A particle in a polyiamond of 22 triangles

·· ·· ·· ▲A ·· ·· ·· ·· ·· ··
·· ▼B ▲C ▼D ▲E ·· ▲F ·· ▲G ··
▼H ▲I ▼J ▲K ▼L ▲M ▼N ▲O ▼P ▲Q
·· ▼R ·· ·· ▲S ▼T ▲U ▼V ·· ··

These equilateral triangles of side 1 are joined along their common edges. Bound the lowest eigenvalue λ₁ of the continuum −∇² with hard walls. How much must be known about the higher levels?

Bounds are rounded outwards (lower ones down, upper ones up), and the tabulated levels μ are rounded down and Ritz values up. Gaps come from the printed bounds.

The area is 11√3/2, so Faber–Krahn gives λ₁ ≥ 1.907. Along the three lattice directions, chord lengths ℓ are at most (5, 4, 3) in M; (5, 4, 2) in L; (5, 3, 2) in I, J, N, O and P. Each chord costs at least π²/ℓ², |∇ψ|² is 2/3 of the three squared derivatives' sum, and no triangle, listed or not, has a smaller Σ1/ℓ² than the first, so λ₁ ≥ (2π²/3)(1/25 + 1/16 + 1/9) ≥ 1.405.

Crouzeix–Raviart functions are linear on each triangle and match only at edge midpoints. Their lowest level μ obeys μu = 16u − 4s, where s sums u over the other edges of an edge's two triangles. By Collatz–Wielandt, the largest s/u for any positive u on the 23 inner edges bounds μ from below:

edge | u | s | s/u ≤
AD | 27 | 46 + 41 = 87 | 3.223
BC | 30 | 46 + 51 = 97 | 3.234
CD | 46 | 27 + 30 + 51 + 41 = 149 | 3.240
CJ | 51 | 30 + 46 + 42 + 47 = 165 | 3.236
DE | 41 | 27 + 46 + 59 = 132 | 3.220
EL | 59 | 41 + 60 + 89 = 190 | 3.221
FN | 50 | 90 + 73 = 163 | 3.260
GP | 23 | 51 + 23 = 74 | 3.218
HI | 19 | 42 + 19 = 61 | 3.211
IJ | 42 | 51 + 19 + 19 + 47 = 136 | 3.239
IR | 19 | 19 + 42 = 61 | 3.211
JK | 47 | 51 + 42 + 60 = 153 | 3.256
KL | 60 | 59 + 47 + 89 = 195 | 3.250
LM | 89 | 59 + 60 + 90 + 81 = 290 | 3.259
MN | 90 | 50 + 89 + 81 + 73 = 293 | 3.256
MT | 81 | 89 + 90 + 39 + 46 = 264 | 3.260
NO | 73 | 50 + 90 + 51 + 47 = 238 | 3.261
OP | 51 | 23 + 73 + 47 + 23 = 166 | 3.255
OV | 47 | 73 + 51 + 29 = 153 | 3.256
PQ | 23 | 23 + 51 = 74 | 3.218
ST | 39 | 81 + 46 = 127 | 3.257
TU | 46 | 81 + 39 + 29 = 149 | 3.240
UV | 29 | 47 + 46 = 93 | 3.207

So μ ≥ 16 − 4×238/73 = 216/73, from NO. Liu's bound 1/λ₁ ≤ 1/μ + (0.1893h)² allows for what such functions miss on triangles of side h. With h = 1 it gives λ₁ ≥ 2.675. From above, take a continuous piecewise linear ψ with these values on the lattice with h = 1/2, where dots lie on the wall:

                 ·
               ·   ·
     ·   ·   ·   6   ·       ·       ·
       ·   6  13  12   ·   ·   ·   ·   ·
 ·   ·   ·  13  18  14   ·   8   ·   2   ·
   ·   2   7  12  14  14  17  15   8   2   ·
     ·   2   ·   ·   ·  17  20  13   ·   ·   ·
       ·   ·       ·   7  13  11   ·
         ·       ·   ·   ·   ·   ·

With Σψ² = 3514 and Σψψ′ = 7490 over neighbouring pairs, λ₁ ≤ 32(10542 − 7490)/(10542 + 7490) ≤ 5.417. On finer meshes, the same two methods give:

h | edges | μ | lower | upper | gap/upper | time
1/2 | 112 | 3.8479 | 3.719 | 5.408 | 31% | 10 ms
1/4 | 488 | 4.2066 | 4.167 | 4.776 | 13% | 20 ms
1/8 | 2032 | 4.353 | 4.342 | 4.577 | 5.1% | 50 ms
1/16 | 8288 | 4.4138 | 4.411 | 4.505 | 2.1% | 0.4 s (also bounding λ₂ to λ₅)

The finest mesh also proves λ₂ ≥ ρ = 5.33. For a normalized trial state u of energy Λ < ρ and a field σ with div σ = −Λu, let η² = ∫|σ − ∇u|². Lehmann–Goerisch gives 1/λ₁ ≤ 1/Λ + ρη²/(Λ²(ρ − Λ)).

degree | triangles | η² | lower | upper Λ | gap/upper | time
2 | 88 | 0.173 | 3.61 | 4.58 | 21% | 20 ms
4 | 88 | 0.045 | 4.21 | 4.486 | 6.2% | 30 ms
2 | 220, graded | 0.026 | 4.32 | 4.481 | 3.6% | 30 ms
4 | 352, graded | 0.000213 | 4.4565 | 4.4579 | 0.031% | 80 ms

Keep degree 4 without grading, whose lowest Ritz values are 4.486, 5.377, 9.681 and 10.86. With n states, ρ must bound level n + 1 and exceed the n-th of these.

n | source of ρ | ρ | λ₁ ≥ | gap/4.486
1 | two equal discs (Krahn–Szegő) | 3.81 | no bound | –
1 | h = 1/2 | 4.66 | 3.53 | 21%
1 | h = 1/4 | 5.12 | 4.14 | 7.7%
1 | h = 1/16 | 5.33 | 4.21 | 6.2%
2 | h = 1/16 | 9.51 | 4.401 | 1.9%
4 | h = 1/16 | 11.9 | 4.414 | 1.6%